Ground-state bootstrap of a pair of double wells

On the whole of ℝ², with ħ = 1, H = ½(p_x² + p_y²) + V and
  V = −0.5(x² + y²) + 0.5(x⁴ + y⁴) + 0.1(x − y)⁴.
Bound the ground energy E₀ on both sides.

Bounds, including derived ones, are rounded outwards (lower ones down, upper ones up). Widths, growth factors and percentages come from the printed numbers, and keep two significant digits.

Expanded, V = 0.6x⁴ − 0.4x³y + 0.6x²y² − 0.4xy³ + 0.6y⁴ − 0.5x² − 0.5y². The ground state is invariant under (x, y) → (−x, −y) and (x, y) → (y, x). The partial derivatives of V are
  V_x = 2.4x³ − 1.2x²y + 1.2xy² − 0.4y³ − x
  V_y = −0.4x³ + 1.2x²y − 1.2xy² + 2.4y³ − y
Stationarity, ⟨[H, O]⟩ = 0, gives
  O = xp_x: ⟨p_x²⟩ = 2.4⟨x⁴⟩ − 1.2⟨x³y⟩ + 1.2⟨x²y²⟩ − 0.4⟨xy³⟩ − ⟨x²⟩
So E₀ = ⟨ε⟩, with ε = 1.8x⁴ − 1.2x³y + 1.8x²y² − 1.2xy³ + 1.8y⁴ − x² − y².

Every state has ⟨O†O⟩ ≥ 0, and the ground state also has ⟨O†[H, O]⟩ ≥ 0, as O cannot lower its energy. For O = ∂_x + W, with a polynomial W, these are ⟨P⟩ ≥ 0 and ⟨N⟩ ≥ 0, where
  P = xV_x + W² − W_x, N = ½V_xx − 2WV_x + 0.5|∇W|², and likewise in the other variables.

From below:
  O = ∂_x + 0.9x − 0.2y: P₁ = 2.4x⁴ − 1.2x³y + 1.2x²y² − 0.4xy³ − 0.19x² − 0.36xy + 0.04y² − 0.9
  O = ∂_y − 0.2x + 0.9y: P₂ = −0.4x³y + 1.2x²y² − 1.2xy³ + 2.4y⁴ + 0.04x² − 0.36xy − 0.19y² − 0.9
  ε − 0.5P₁ − 0.5P₂ = 0.6x⁴ − 0.4x³y + 0.6x²y² − 0.4xy³ + 0.6y⁴ − 0.925x² + 0.36xy − 0.925y² + 0.9
This equals 0.33 + vᵀGv, where the positive pivots of G's Gaussian elimination show that it is a sum of squares:
  v = (y², xy, x², 1), G = [0.6, −0.2, 0.2, −0.4625; −0.2, 0.2, −0.2, 0.18; 0.2, −0.2, 0.6, −0.4625; −0.4625, 0.18, −0.4625, 0.57], pivots ≈ 0.60, 0.13, 0.40, 0.0090
Hence E₀ ≥ 0.33.

From above:
  O = ∂_x + 2.2x − 0.1y: N₃ = −10.56x⁴ + 5.76x³y − 5.52x²y² + 2xy³ − 0.08y⁴ + 8x² − 1.4xy + 0.6y² + 1.925
  O = ∂_y − 0.1x + 2.2y: N₄ = −0.08x⁴ + 2x³y − 5.52x²y² + 5.76xy³ − 10.56y⁴ + 0.6x² − 1.4xy + 8y² + 1.925
  −ε − 0.2N₃ − 0.2N₄ = 0.328x⁴ − 0.352x³y + 0.408x²y² − 0.352xy³ + 0.328y⁴ − 0.72x² + 0.56xy − 0.72y² − 0.77
This equals −1.35 + vᵀGv:
  v = (y², xy, x², 1), G = [0.328, −0.176, 0.13, −0.36; −0.176, 0.148, −0.176, 0.28; 0.13, −0.176, 0.328, −0.36; −0.36, 0.28, −0.36, 0.58], pivots ≈ 0.33, 0.054, 0.066, 0.013
Hence E₀ ≤ 1.35.

Give weight 1 to x and y and weight 2 to each momentum. Both conditions, for all O up to a total weight, and stationarity, for products of two such O, form a semidefinite program in the moments. Its least and greatest ⟨H⟩ bound E₀, and its duals are checked exactly. The width between the bounds is relative to the zero-point energy, E₀ − min V ≈ 1.06.

constraints | free moments | lower | upper | width | seconds
⟨V⟩ with position moments only | 5 | −0.2501 | none | — | 0.02
weight 2, without ⟨O†[H, O]⟩ ≥ 0 | 5 | 0.388 | none | — | 0.02
weight 2 (8 operators) | 5 | 0.388 | 1.308 | 0.87 | 0.03
weight 3 (16 operators) | 10 | 0.8049 | 0.887 | 0.077 | 0.05
weight 4 (30 operators) | 16 | 0.811382 | 0.8132 | 0.0017 | 0.08
weight 5 (50 operators) | 25 | 0.81142569 | 0.8114302 | 4.3×10⁻⁶ | 0.2
weight 6 (80 operators) | 35 | 0.81142583 | 0.81142589 | 5.7×10⁻⁸ | 0.6

Trial states give E₀ ≤ 0.846 (Hartree product) and E₀ ≤ 0.81142585 (44 oscillator states a variable). The bootstrap's upper bound passes the first at weight 4.

With constraints left out at weight 4, each bound's distance from the opposite end of the best interval, [0.81142583, 0.81142585], grows by the factor in brackets:

restriction | lower | upper
momenta appear in no product | 0.798 (×310) | 1.287 (×270)
no product of two momenta | 0.81106 (×8.3) | 0.8134 (×1.1)
no O above weight 2 mixes variables | 0.8015 (×230) | 0.841 (×17)
⟨O†O⟩ only without momenta | 0.493 (×7300) | 0.958 (×83)
⟨O†[H, O]⟩ ≥ 0 only to weight 3, stationarity kept | 0.8049 (×150) | 0.887 (×43)

The same constraints bound other means. The further columns are uncertified.

mean of | certified at weight 4 | a loose optimum at weight 2, without ⟨O†[H, O]⟩ ≥ 0 | Hartree product state
x² | [0.4008, 0.4030] | 0.5907 | 0.38
xy | [0.0800, 0.0824] | 0.16 | 0 within 10⁻⁴
x⁴ | [0.4244, 0.4258] | 0.3677 | 0.37
p_x² | [0.67509, 0.67605] | 0.46 | 0.69

The loose optimum has ⟨x⁴⟩/⟨x²⟩² = 1.05, while the true ratio is in [2.613, 2.651]. A Gaussian with variances 0.36 and 0.36 gives E₀ ≤ 0.8788, above the best upper bound by 6.4% of the zero-point energy. The harmonic approximation min V + ½Σω, with min V ≈ −0.25 and ω ≈ 1.41, 1.41, gives 1.16, which is provably too high.